Lowest level of an octomino with repulsive, free and hard walls

· A · ·
B C D E
F G H ·

In the union of these 8 unit squares, a particle has the energy ∫|∇ψ|² + ∮αψ², so that ∂ψ/∂n + αψ = 0 on the boundary. Here α = ∞ (hard, ψ = 0) along the top of DE; α = 0 (free, or Neumann) along the left of A, the right of A and the right of H; and α = 3 on every other wall. Bound the lowest eigenvalue λ, in the continuum. Which shared edges matter most to the lower bound?

Bounds are rounded outwards (lower ones down, upper ones up). Gaps and losses come from the printed bounds.

Along a straight run of squares, the energy per unit probability is at least the lowest level of an interval with the same length and end coefficients.

direction | runs | length | α at the ends | level ≥
along x | A | 1 | 0, 0 | 0
along x | BCDE | 4 | 3, 3 | 0.455
along x | FGH | 3 | 0, 3 | 0.222
along y | ACG | 3 | 3, 3 | 0.741
along y | BF | 2 | 3, 3 | 1.421
along y | DH | 2 | 3, ∞ | 1.844
along y | E | 1 | 3, ∞ | 6.030

No square's two runs are cheaper than A's, so slicing gives λ ≥ 0.741.

From above, try a piecewise bilinear ψ with these corner values:

 ·  2  3  ·  ·
 2 10  0  0  0
 6 18 18  7 −1
 2  7  7  6  ·

Summed over A to H, ∫|∇ψ|² = (280 + 832 + 1264 + 1240 + 214 + 820 + 726 + 532)/6 = 2954/3 and ∫ψ² = (616 + 3328 + 5368 + 1996 + 172 + 2848 + 5988 + 3490)/36 = 11903/18. The integral of ψ² is 632/3 where α = 3. So λ ≤ 29100/11903 ≤ 2.445.

Hersch's method gives each shared edge its own number p, and adds p∫ψ² over that edge to the energy on one side and −p∫ψ² on the other, which changes nothing in total. Each square then separates into intervals with these Robin coefficients at their ends (α at walls), and λ is at least the lowest square's level. The table gives each interval's two coefficients and its ground state, with rounded constants and coordinates measured within the square, and adds up the exact levels, each rounded down.

square | x ends: ground state | y ends: ground state | level ≥
A | (0, 0): 1 | (0.1, 3): sin(1.25(1−y) + 0.40) | 1.573
B | (3, −0.8): sinh(0.340x + 0.11) | (0.3, 3): sin(1.36(1−y) + 0.43) | −0.116 + 1.853 = 1.737
C | (0.8, 0.9): cos(1.22x − 0.58) | (0.2, −0.1): cos(0.278y − 0.62) | 1.482 + 0.077 = 1.559
D | (−0.9, 2.1): sinh(0.705(1−x) + 0.35) | (−0.2, ∞): sin(1.43(1−y)) | −0.498 + 2.050 = 1.552
E | (−2.1, 3): sinh(2.09(1−x) + 0.86) | (3, ∞): sin(2.46(1−y)) | −4.362 + 6.030 = 1.668
F | (3, −0.4): sin(0.856x + 0.28) | (3, −0.3): sin(0.958y + 0.31) | 0.732 + 0.918 = 1.650
G | (0.4, 0.1): cos(0.679x − 0.53) | (3, −0.2): sin(1.05y + 0.34) | 0.460 + 1.094 = 1.554
H | (−0.1, 0): cosh(0.322(1−x)) | (3, 0.2): sin(1.31y + 0.41) | −0.104 + 1.717 = 1.613

Hence λ ≥ 1.552, set by D. Subdividing tightens this. Each row below uses the optimal p on its grid for the lower bound, and Rayleigh–Ritz with piecewise biquadratic functions for the upper one. Graded parts grow as 1:3:5:… from both ends.

parts per side | numbers p | functions | lower | upper | gap/upper | time
1 | 9 | 42 | 1.590 | 1.953 | 19% | 8 ms
2 equal | 50 | 148 | 1.680 | 1.909 | 12% | 20 ms
4 graded | 228 | 552 | 1.769 | 1.867 | 5.2% | 30 ms
8 graded | 968 | 2128 | 1.810 | 1.851 | 2.2% | 0.1 s
16 graded | 3984 | 8352 | 1.828 | 1.845 | 0.92% | 0.5 s

The undivided squares give 1.590 with optimal p. Here one edge at a time is held at p = 0, a plain Neumann cut, and the others are re-optimized.

edge | size of its best p | λ ≥ | loss
C–D | 0.89 | 1.349 | 0.241
B–C | 0.89 | 1.350 | 0.240
A–C | 0.11 | 1.421 | 0.169
D–E | 2.12 | 1.506 | 0.084
F–G | 0.38 | 1.566 | 0.024
B–F | 0.35 | 1.571 | 0.019
D–H | 0.19 | 1.573 | 0.017
C–G | 0.18 | 1.579 | 0.011
G–H | 0.11 | 1.588 | 0.002

The largest p, 2.12 at D–E, isn't the most needed: its two squares hold 9.5% of the best trial state, and those of C–D hold 35%.